Diffusion coefficient of an exclusion process with neighbour-dependent hopping

Each site of an infinite chain is empty (0) or holds a particle (1). Strings of adjacent sites change at these rates:
0100 ⇌ 0010: 2 both ways
0101 ⇌ 0011: 4 both ways
1100 ⇌ 1010: 4 both ways
1101 ⇌ 1011: 1 both ways
In equilibrium the sites are independent, and 0, 1 have probabilities 1/2, 1/2. Particles are conserved, so there is no gap: if nothing else is conserved, hydrodynamics predicts that a wave of small wave number k relaxes at the rate Dk². Bound the Green–Kubo coefficient D.

Bounds are rounded outwards (lower ones down, upper ones up). Percentages come from the printed bounds, and the one after “at least” is rounded down.

The density is 1/2, and the particle number's variance per site is χ = 1/4. By the Varadhan–Spohn formula, Dχ is the infimum of ΣPc(d + δG)². The sum is over the forward moves, of probability P, rate c and particle displacement d, and δG is the change in any weighted count G of local patterns. G = 0 gives Dχ ≤ (1/16)(2) + (1/16)(4) + (1/16)(4) + (1/16) = 11/16, so D ≤ 11/4.

Upper bounds. Let N count a pattern, with * for any site. Scaling one count optimally removes b²/A, where b = ΣPc·d·δG and A = ΣPc·δG². For G = N(1*11) − N(11*1), the flux Pc splits by (d, δG) as (1, −1): 9/32, (1, 0): 75/256, (1, 1): 13/128, (1, 2): 3/256. The distinct gains from a pattern of up to 4 sites that contains no 0, alone or less its mirror image:
G | b | A | D ≤
N(1*11) | −5/64 | 1/4 | 2.653
N(1*11) − N(11*1) | −5/32 | 55/128 | 2.523

Lower bounds. Take other reversible rates a, of either sign, on the same moves, such that forward minus backward rates in a window equal h(window less its last site) − h(window less its first). Then ΣPa·δG = 0 for every G, and Cauchy–Schwarz gives Dχ ≥ (ΣPad)²/Σ(Pa²/c).
With each rule padded to 4 sites, take a = 4 for 0100→0010, 3 for 0101→0011, 3 for 1100→1010, 2 for 1101→1011. Then h = 4[*1*] − [*11] + [1*1] − [11*], where brackets test a pattern. So Dχ ≥ (3/4)²/(33/32), and D ≥ 24/11.
With each rule padded to 6 sites, take a = 8 for 001000→000100, 12 for 001001→000101, 12 for 101000→100100, 16 for 101001→100101, 11 for 001010→000110, 9 for 001011→000111, 15 for 101010→100110, 13 for 101011→100111, 11 for 011000→010100, 15 for 011001→010101, 9 for 111000→110100, 13 for 111001→110101, 8 for 011010→010110, 6 for 011011→010111, 6 for 111010→110110, 4 for 111011→110111. Then h = 8[**1**] + 4[**1*1] + 3[**11*] − 6[**111] − 4[*1**1] + [*1*1*] + 6[*1*11] + 3[*11**] − 6[*111*] − 4[1**1*] + 4[1*1**] + 6[11*1*] − 6[111**]. So Dχ ≥ (21/8)²/(377/32), and D ≥ 882/377.

Optimizing over all patterns, or all such rates, within a window:
sites | independent choices of a | D ≥ | D ≤ | seconds
2 | – | – | 2.750 | 0.01
3 | – | – | 2.750 | <0.01
4 | 2 | 2.181 | 2.523 | <0.01
5 | – | – | 2.5191 | 0.01
6 | 4 | 2.340 | 2.5135 | 0.05
7 | – | – | 2.5130 | 0.2
8 | 10 | 2.497 | 2.5128 | 0.7
10 | 32 | 2.5094 | – | 1

So 2.5094 ≤ D ≤ 2.5128, a width of 0.14% of the upper bound. The uncorrelated estimate G = 0 is too high by at least 9.4%. With the same rates at other densities (a on 8 sites, G on 7):
density | bound from G = 0 | D ≥ | D ≤
1/10 | 2.350 | 2.315 | 2.317
1/4 | 2.688 | 2.540 | 2.549
3/4 | 2.188 | 2.049 | 2.056
9/10 | 1.550 | 1.518 | 1.520